A ground-state bootstrap for a spin-½ chain with XXZ, ZXX and YY terms

Each site n ∈ ℤ has a spin ½, with Pauli matrices Xₙ, Yₙ, Zₙ, and

H = Σₙ [−XₙXₙ₊₁Zₙ₊₂ − ZₙXₙ₊₁Xₙ₊₂ + YₙYₙ₊₁].

Without a trial state, bound ⟨YₙYₙ₊₁⟩ and the energy per site, e, in every translation-invariant ground state.

Bounds are rounded outwards (lower ones down, upper ones up). Widths and percentages come from the printed bounds.

A ground state is stationary and no local operator A can lower its energy, so ⟨[H, A]⟩ = 0 and ⟨A†[H, A]⟩ ≥ 0. Here

[H, Xₙ] = 2i(−Yₙ₋₁Zₙ − ZₙYₙ₊₁ − Xₙ₋₂Xₙ₋₁Yₙ − YₙXₙ₊₁Xₙ₊₂),
[H, Yₙ] = 2i(Xₙ₋₂Xₙ₋₁Xₙ − Zₙ₋₂Xₙ₋₁Zₙ − Xₙ₋₁ZₙZₙ₊₁ − Zₙ₋₁ZₙXₙ₊₁ + XₙXₙ₊₁Xₙ₊₂ − ZₙXₙ₊₁Zₙ₊₂),
[H, Zₙ] = 2i(Yₙ₋₁Xₙ + XₙYₙ₊₁ + Zₙ₋₂Xₙ₋₁Yₙ + Xₙ₋₁YₙZₙ₊₁ + Zₙ₋₁YₙXₙ₊₁ + YₙXₙ₊₁Zₙ₊₂).

A semidefinite program over locally translation-invariant density matrices on three spins gives only ⟨YₙYₙ₊₁⟩ ≤ 1. Each line adds one equation, or the real part of one inequality, rescaled and with its strings translated to the origin. It was picked for its gain and brevity, from up to 12 violated ones tried at that step. Its value at the previous optimum and the program's new bound follow. Any last steps that gained almost nothing are left out.
- A = 2X₂ + iY₁Z₂: ⟨10Y₁Y₂ + 4Y₁Y₃ − 7X₁X₂Z₃ − 4X₁Z₂X₃ − 5Z₁X₂X₃⟩ ≤ −4 (was 14.00), and now ⟨YₙYₙ₊₁⟩ ≤ 0.667.

Starting afresh from e ≤ 3.001:
- A = X₂ + iY₁Z₂: ⟨2Y₁Y₂ + Y₁Y₃ − 2X₁X₂Z₃ − X₁Z₂X₃ − Z₁X₂X₃⟩ ≤ −1 (was 7.00), and now e ≤ 0.334.
- A = X₁X₂ + Z₁Z₂: ⟨Y₁Y₂ − Y₁Y₃ − X₁X₂Z₃ + X₁Z₂X₃ − Z₁X₂X₃⟩ ≤ 0 (was 1.40), and now e ≤ −0.111.
- A = X₁ + iZ₁Y₂: ⟨2Y₁Y₂ + Y₁Y₃ − X₁X₂Z₃ − X₁Z₂X₃ − 2Z₁X₂X₃⟩ ≤ −1 (was 0.27), and now e ≤ −0.272.
No short condition was found that clearly improves ⟨YₙYₙ₊₁⟩ ≥ −1.

The state may be averaged over complex conjugation and over the Pauli strings that commute with H, which settles many equations. With the remaining ones that fit the window (for single strings A within it), and the inequalities of all A on k adjacent spins, the bounds are as follows. Widths are those of e, relative to the estimate |e| ≈ 1.6396 from the trial state below.

spins | k | equations | ⟨YₙYₙ₊₁⟩ | e | width / |e| | time
3 | 2 | 0 | −1 to 0.667 | −3.001 to −0.333 | 163% | 0.08 s
4 | 2 | 0 | −1 to 0.484 | −1.869 to −0.333 | 94% | 0.09 s
5 | 3 | 0 | −0.942 to −0.067 | −1.869 to −0.935 | 57% | 0.2 s
6 | 4 | 14 | −0.803 to −0.430 | −1.869 to −1.170 | 43% | 2 s
7 | 4 | 44 | −0.780 to −0.480 | −1.732 to −1.215 | 32% | 15 s

A matrix-product state of bond dimension 32 has ⟨YₙYₙ₊₁⟩ = −0.7212 and proves e ≤ −1.6396. On seven spins:

conditions | ⟨YₙYₙ₊₁⟩
equations only | −0.859 to 0.859
equations, k = 1 | −0.859 to 0.480
equations, k = 2 | −0.859 to 0.303
equations, k = 3 | −0.836 to −0.306
equations, k = 4 | −0.780 to −0.480
e ≤ −1.6396 only | −0.863 to −0.576
equations, k = 4, e ≤ −1.6396 | −0.767 to −0.640

On seven spins positivity alone gives e ≥ −1.732, and commutators add nothing to these digits. Without a trial state, the best bounds are −0.780 ≤ ⟨YₙYₙ₊₁⟩ ≤ −0.480 and −1.732 ≤ e ≤ −1.215. They come from the first table's row for seven spins. The programs' certificates are not printed.